Replacing the long-range repulsion in a C₁₂H₁₂ non-Kekulé diradical with one square by a short-range lower bound

The molecule is C₁₂H₁₂, with the SMILES [CH2]C(C=CC=C)=CC1=CC([CH2])=C1. Its 12 carbons, numbered in that order, have one π orbital each, and the 12 bonds are 1–2–3–4–5–6, 7–8–9–10–11, 2–7, 8–12 and 10–12. The Hamiltonian is H = −t Σ hᵢⱼ + U Σ nᵢ↑nᵢ↓ + Σ Vᵢⱼ(nᵢ − 1)(nⱼ − 1), where hᵢⱼ = Σσ (c†ᵢσ cⱼσ + h.c.) hops along a bond. Here t = 2.4 eV and U = 11.13 eV. The geometry is idealized as flat, with bonds of 1.4 Å, regular rings, radial bonds from the rings and 120° angles in the chains; 7–2–3–4, 3–2–7–8, 2–3–4–5, 3–4–5–6 and 2–7–8–12 are trans. The last sum has each pair of atoms once. At r Å apart, Vᵢⱼ is the Mataga–Nishimoto form U/(1 + Ur/14.4) rounded to 0.01 eV, which at the shortest distances gives 5.35 eV at 1.40 Å, 4.40 eV at 1.98 Å and 3.87 eV at 2.425 Å.

E₀ is the lowest energy of this finite Pariser–Parr–Pople model with 12 π electrons. How much of the repulsion can a short-range model keep, while staying below it as an operator?

Bounds are rounded outwards (lower ones down, upper ones up), and the uniform repulsion W is rounded down. Errors come from the printed numbers.

Up to one-body terms the repulsion is ½Σᵢⱼ Vᵢⱼnᵢnⱼ, with Vᵢᵢ = U. Some of its rows are:
atom 1: 11.13, 5.35, 3.87, 3.52, 2.62, 2.27, 3.87, 3.52, 3.53, 2.64, 2.16, 2.64
atom 2: 5.35, 11.13, 5.35, 3.87, 2.88, 2.34, 5.35, 3.87, 3.28, 2.59, 2.09, 2.83
atom 3: 3.87, 5.35, 11.13, 5.35, 3.87, 2.88, 3.87, 2.88, 2.49, 2.09, 1.74, 2.29
atom 4: 3.52, 3.87, 5.35, 11.13, 5.35, 3.87, 2.88, 2.34, 2.16, 1.82, 1.56, 1.92
atom 5: 2.62, 2.88, 3.87, 5.35, 11.13, 5.35, 2.34, 1.95, 1.79, 1.56, 1.36, 1.65
atom 6: 2.27, 2.34, 2.88, 3.87, 5.35, 11.13, 1.95, 1.68, 1.59, 1.39, 1.24, 1.45

Put xᵢ = nᵢ − 1, so that Σxᵢ = 0; all eigenvalues below are on such neutral vectors. If V − W is positive semidefinite on them, dropping ½x·(V − W)x can only lower the energy. This is Onsager's argument, and it leaves the repulsion W and a one-body potential. The simpler model's ground state, tried in the full H, also gives an upper bound. A uniform on-site W can be as large as V's least eigenvalue, 4.618 eV, whose charge pattern is (0.09, −0.32, 0.13, −0.08, 0.02, −0.03, 0.35, −0.56, 0.37, −0.41, 0.10, 0.34). With W = 4.61 eV, the dropped term's mean in H's numerical ground state is spread over V's eigenvectors as follows.

eigenvalue v | ⟨x²⟩ along it | ½(v − 4.61)⟨x²⟩
4.618 | 0.4819 | 0.002
4.756 | 0.4924 | 0.036
5.074 | 0.4712 | 0.109
5.352 | 0.4220 | 0.157
5.945 | 0.3941 | 0.263
6.477 | 0.2316 | 0.216
7.171 | 0.2465 | 0.316
7.720 | 0.1851 | 0.288
8.855 | 0.1458 | 0.309
12.537 | 0.0834 | 0.331
19.031 | 0.0247 | 0.178

A small semidefinite program then chooses, for each of three ranges, a W that is positive semidefinite on neutral vectors and makes that mean nearly least, and V − W ⪰ 0 is checked exactly after rounding. The longest-ranged W is not shown. The table has each entry where some W isn't 0.

atom or pair | V | W on-site | W up to one bond
1 | 11.13 | 5.93 | 6.78
2 | 11.13 | 3.56 | 6.12
3 | 11.13 | 5.36 | 5.67
4 | 11.13 | 4.67 | 5.46
5 | 11.13 | 4.41 | 6.73
6 | 11.13 | 6.60 | 7.96
7 | 11.13 | 5.82 | 5.68
8 | 11.13 | 3.62 | 5.83
9 | 11.13 | 5.58 | 6.16
10 | 11.13 | 3.51 | 5.32
11 | 11.13 | 7.31 | 7.43
12 | 11.13 | 5.95 | 6.40
1–2 | 5.35 | 0 | 1.00
2–3 | 5.35 | 0 | 0.71
2–7 | 5.35 | 0 | 0.69
3–4 | 5.35 | 0 | 0.32
4–5 | 5.35 | 0 | 0.57
5–6 | 5.35 | 0 | 1.73
7–8 | 5.35 | 0 | 0.65
8–9 | 5.35 | 0 | 0.74
8–12 | 5.35 | 0 | 0.84
9–10 | 5.35 | 0 | 0.49
10–11 | 5.35 | 0 | 0.86
10–12 | 5.35 | 0 | 0.41

Each interacting model's energy is certified by Barta's inequality in Lieb's cone of spin-reflection-positive states, in about 8.6 s. The best determinant found, with Sᶻ = 1, gives −18.412 eV, which is 1.983 eV above the last row's upper bound. Errors are measured from that bound, as shares of this correlation energy.

W | largest eigenvalue of V − W | dropped term's mean in H's state | Σ⟨nᵢ↑nᵢ↓⟩ in the simpler model | E₀ ≥ | E₀ ≤ | lower bound's error
none (Hartree) | 19.03 | 9.532 | degenerate | −33.627 | – | 667%
uniform on-site | 14.42 | 2.205 | 1.88 | −22.910 | −20.014 | 127%
on-site | 14.00 | 1.599 | 1.78 | −22.194 | −20.149 | 91%
up to one bond | 11.37 | 0.820 | 1.69 | −21.278 | −20.322 | 45%
up to two bonds | 7.47 | 0.363 | 1.63 | −20.772 | −20.381 | 19%
all of V | 0.00 | 0.000 | 1.59 | −20.396 | −20.395 | –

Cutting V off in the fluctuations x, while keeping the one-body potential, isn't safe. Taking U alone or U and the bonds' Vᵢⱼ as W leaves least eigenvalues of −6.51 and −8.31 eV in V − W, and gives energies of about −14.098 and −20.257 eV, both above E₀.